Exactly solvable pieces for the spin-1/2 Heisenberg model on the J₁–J₂ hyperoctagon lattice, J = (1, 1)

Spins 1/2 sit on the infinite J₁–J₂ hyperoctagon lattice. Its 3D cell has four sites (A1 to A4), and A2(0,1,0) is A2 shifted by (0,1,0) cells. Each cell's 18 bonds form two symmetry classes:
class 1, J₁ = 1: A1–A2(0,1,0), A1–A3(0,0,−1), A1–A4, A2–A3(1,0,0), A2–A4, A3–A4 (first neighbours, making a connected net)
class 2, J₂ = 1: A1–A2, A1–A2(−1,0,−1), A1–A3, A1–A3(1,1,0), A1–A4(0,1,0), A1–A4(0,0,−1), A2–A3, A2–A3(0,−1,−1), A2–A4(1,0,0), A2–A4(0,−1,0), A3–A4(−1,0,0), A3–A4(0,0,1) (second neighbours, making separate nets)
H = Σ J Sᵢ·Sⱼ counts each bond once, with ħ = 1. Bound the ground-state energy per site, e.

Decimal bounds are rounded outwards (lower ones down, upper ones up). Gaps and percentages come from the printed numbers.

Let cₖ be the mean of ⟨S·S⟩ over class k. The classes have 3/2 and 3 bonds per site, so e = (3/2)c₁ + 3c₂. An operator inequality on a small piece, averaged over its symmetry copies, constrains c₁ and c₂ in any state. Minimizing e under such constraints gives a lower bound. A piece's sites are numbered as listed, and a sum of spins shares its letter with its quantum number.

Single bonds allow −3/4 ≤ c₁, c₂ ≤ 1/4, so e ≥ −27/8, with the optimum c = (−3/4, −3/4).

Stars.
(a) On the nine-arm star {A1, A2, A3, A4, A2(0,1,0), A3(0,0,−1), A4(0,1,0), A4(0,0,−1), A2(−1,0,−1), A3(1,1,0)}, K = S₂+…+S₁₀ and T = S₁+K give S₁·K = (1/2)T(T+1) − (1/2)K(K+1) − 3/8, with minimum −11/4 at (K, T) = (9/2, 4) (next −9/4 at (7/2, 3), then −7/4 at (5/2, 2)). Its bonds 1–4, 1–5, 1–6 (class 1) and 1–2, 1–3, 1–7, 1–8, 1–9, 1–10 (class 2) give 3c₁ + 6c₂ ≥ −11/4, which the last optimum's −27/4 violates.
By (a), e = (1/2)(3c₁ + 6c₂) ≥ −11/8, now at c = (−1/4, −1/3).

Simplices.
(b) On the triangle {A1, A2, A4}, T = S₁+S₂+S₃ gives S₁·S₂ + S₁·S₃ + S₂·S₃ = (1/2)T(T+1) − 9/8, with minimum −3/4 at T = 1/2 (next 3/4 at 3/2). Its bonds 1–3, 2–3 (class 1) and 1–2 (class 2) give 2c₁ + c₂ ≥ −3/4, which the last optimum's −5/6 violates.
(c) The triangle {A1, A2, A3} has the levels of (b). Its three bonds of class 2 give 3c₂ ≥ −3/4, which the last optimum's −1 violates.
By (b) and (c), e = (3/4)(2c₁ + c₂) + (3/4)(3c₂) ≥ −9/16 − 9/16 = −9/8, now at c = (−1/4, −1/4).

Complete multipartite pieces gain nothing, as c = (−1/4, −1/4) still satisfies the one inequality kept for these pieces: 4c₁ + 4c₂ ≥ −3, from equal weights on the complete bipartite graph of 2 + 4 sites {A1, A4, A2, A3, A2(0,1,0), A3(0,0,−1)}.

Pieces with weighted inner bonds.
(d) On the 6-site piece {A1, A4, A2, A3, A2(0,1,0), A3(0,0,−1)}, K = S₃+S₄, L = S₅+S₆, M = K+L and T = S₁+S₂+M give S₁·S₂ + S₁·M + S₂·M + S₅·S₆ + S₃·S₄ = (1/2)T(T+1) − (1/2)M(M+1) + (1/2)L(L+1) + (1/2)K(K+1) − 9/4, with minimum −9/4 at (K, L, M, T) = (0, 0, 0, 0), (0, 1, 1, 0) and (1, 1, 2, 1) (next −5/4), up to swapping like groups of sites. Its five class-1 and six class-2 bonds give 5c₁ + 6c₂ ≥ −9/4, which the last optimum's −11/4 violates.
(e) On the three-triangle windmill {A1, A2, A3, A4(0,1,0), A3(1,1,0), A4(0,0,−1), A2(−1,0,−1)}, K = S₂+S₃, L = S₄+S₅, M = S₆+S₇, N = K+L+M and T = S₁+N give 2S₁·N + S₆·S₇ + S₄·S₅ + S₂·S₃ = T(T+1) − N(N+1) + (1/2)M(M+1) + (1/2)L(L+1) + (1/2)K(K+1) − 3, with minimum −13/4 at (K, L, M, N, T) = (0, 0, 1, 1, 1/2), (0, 1, 1, 2, 3/2) and (1, 1, 1, 3, 5/2) (next −9/4), up to swapping like groups of sites. Its nine bonds of class 2, counted with their weights, give 15c₂ ≥ −13/4, which the last optimum's −15/4 violates.
By (d) and (e), e = (3/10)(5c₁ + 6c₂) + (2/25)(15c₂) ≥ −27/40 − 13/50 = −187/200, now at c = (−19/100, −13/60).

Trial states give upper bounds.
Point the spins in a plane, with A1 at 0°, A2 at 105°, A3 at 210°, A4 at 285°, and turn them by 330°, 330° and 30° per cell along the three axes. Then c₁ = (1/6)cos 75° + (1/12)cos 180° and c₂ = (1/6)cos 105° + (1/12)cos 150°, so e ≤ −0.4062.
Put A3 and A4 down and A1 and A2 up in every cell. Then 4 of 6 and 8 of 12 bonds are antiparallel, so c = (−1/12, −1/12) and e ≤ −3/8 = −0.375.
On each antiparallel bond, with i up and j down, now apply exp(−2iθ SˣᵢSʸⱼ), and write s = sin θ, u = cos θ. These gates commute, and a partner of spin S shortens a site's mean spin by u^(2S). Summing 2S over a site's partners gives m = 6. With g = uᵐ⁻¹, a gated bond's ⟨S·S⟩ is multiplied by gᵢgⱼ + s(gᵢ + gⱼ), and any other's by u^(2S) for each partner that its ends don't share:
  c₁ = (1/12)u⁴ − (1/6)u¹⁰ − (1/3)su⁵
  c₂ = (1/12)u⁸ − (1/6)u¹⁰ − (1/3)su⁵
At s = 0.24, c ≈ (−0.11885, −0.12713) and e ≤ −0.5596.
Or isolate the braced squares {A3, A4, A1, A1(0,0,1)} and {A3(1,0,0), A4(1,0,0), A2, A2(1,0,0)}, repeated by (1,1,0), (1,0,1) and (0,1,1). Rotation-averaged ground states make all other bonds vanish. On {A3, A4, A1, A1(0,0,1)}, K = S₃+S₄ and T = S₁+S₂+K give S₁·S₂ + S₁·K + S₂·K = (1/2)T(T+1) − (1/2)K(K+1) − 3/4, with minimum −7/4 at (K, T) = (1, 0). So e ≤ (−2 × 7/4)/8 = −7/16 = −0.4375.

Each row keeps the pieces above it, except in the last column. Gaps run from the exact fractions above to the −0.5596 of the gated state, relative to its magnitude.
pieces added | inequalities kept for these pieces (the strongest for each left side) | e ≥ | gap | e ≥ from these and single bonds
single bonds | 4 | −3.3750 | 503% | −3.3750
stars | 7 | −1.3750 | 146% | −1.3750
simplices | 3 | −1.1250 | 101% | −1.1250
complete multipartite pieces | 1 | −1.1250 | 101% | −2.2500
pieces with weighted inner bonds | 50 | −0.9350 | 67% | −0.9350
The last column also rests on:
  for complete multipartite pieces, e = (3/2)c₂ + (3/8)(4c₁ + 4c₂) ≥ −9/8 − 9/8 = −9/4
Of the inequalities kept in all rows together, 55 aren't printed above, as no bound in the table needs them.

So −0.9350 ≤ e ≤ −0.5596. The gated state leaves slack 0.8930 in (d) and 1.3431 in (e). Multiplied by 3/10 and 2/25, that is 71% and 29% of the gap of 0.3754. With e ≤ −0.5596, single bonds and the lettered inequalities force −0.376 ≤ c₁ ≤ 0.061; −0.217 ≤ c₂ ≤ 0.002.

Varying J₂ alone also uses:
  9c₁ + 3c₂ ≥ −3, from weights 3 (1–2, 1–3, 1–4) and 1 (2–3, 2–4, 3–4) on the tetrahedron {A1, A4, A2(0,1,0), A3(0,0,−1)}
  7c₁ + 4c₂ ≥ −9/4, from weights 3 (1–2) and 1 (1–3, 1–4, 1–5, 1–6, 2–3, 2–4, 2–5, 2–6) on the 6-site piece {A1, A4, A2, A3, A2(0,1,0), A3(0,0,−1)}
The bound is then a broken line:
J₂ | optimal c | e ≥
0 to 1/6 | (−5/12, 1/4) | −5/8 + (3/4)J₂
1/6 to 2/7 | (−7/20, 1/20) | −21/40 + (3/20)J₂
2/7 to 3/5 | (−9/44, −9/44) | −27/88 − (27/44)J₂
3/5 to 2 | (−19/100, −13/60) | −57/200 − (13/20)J₂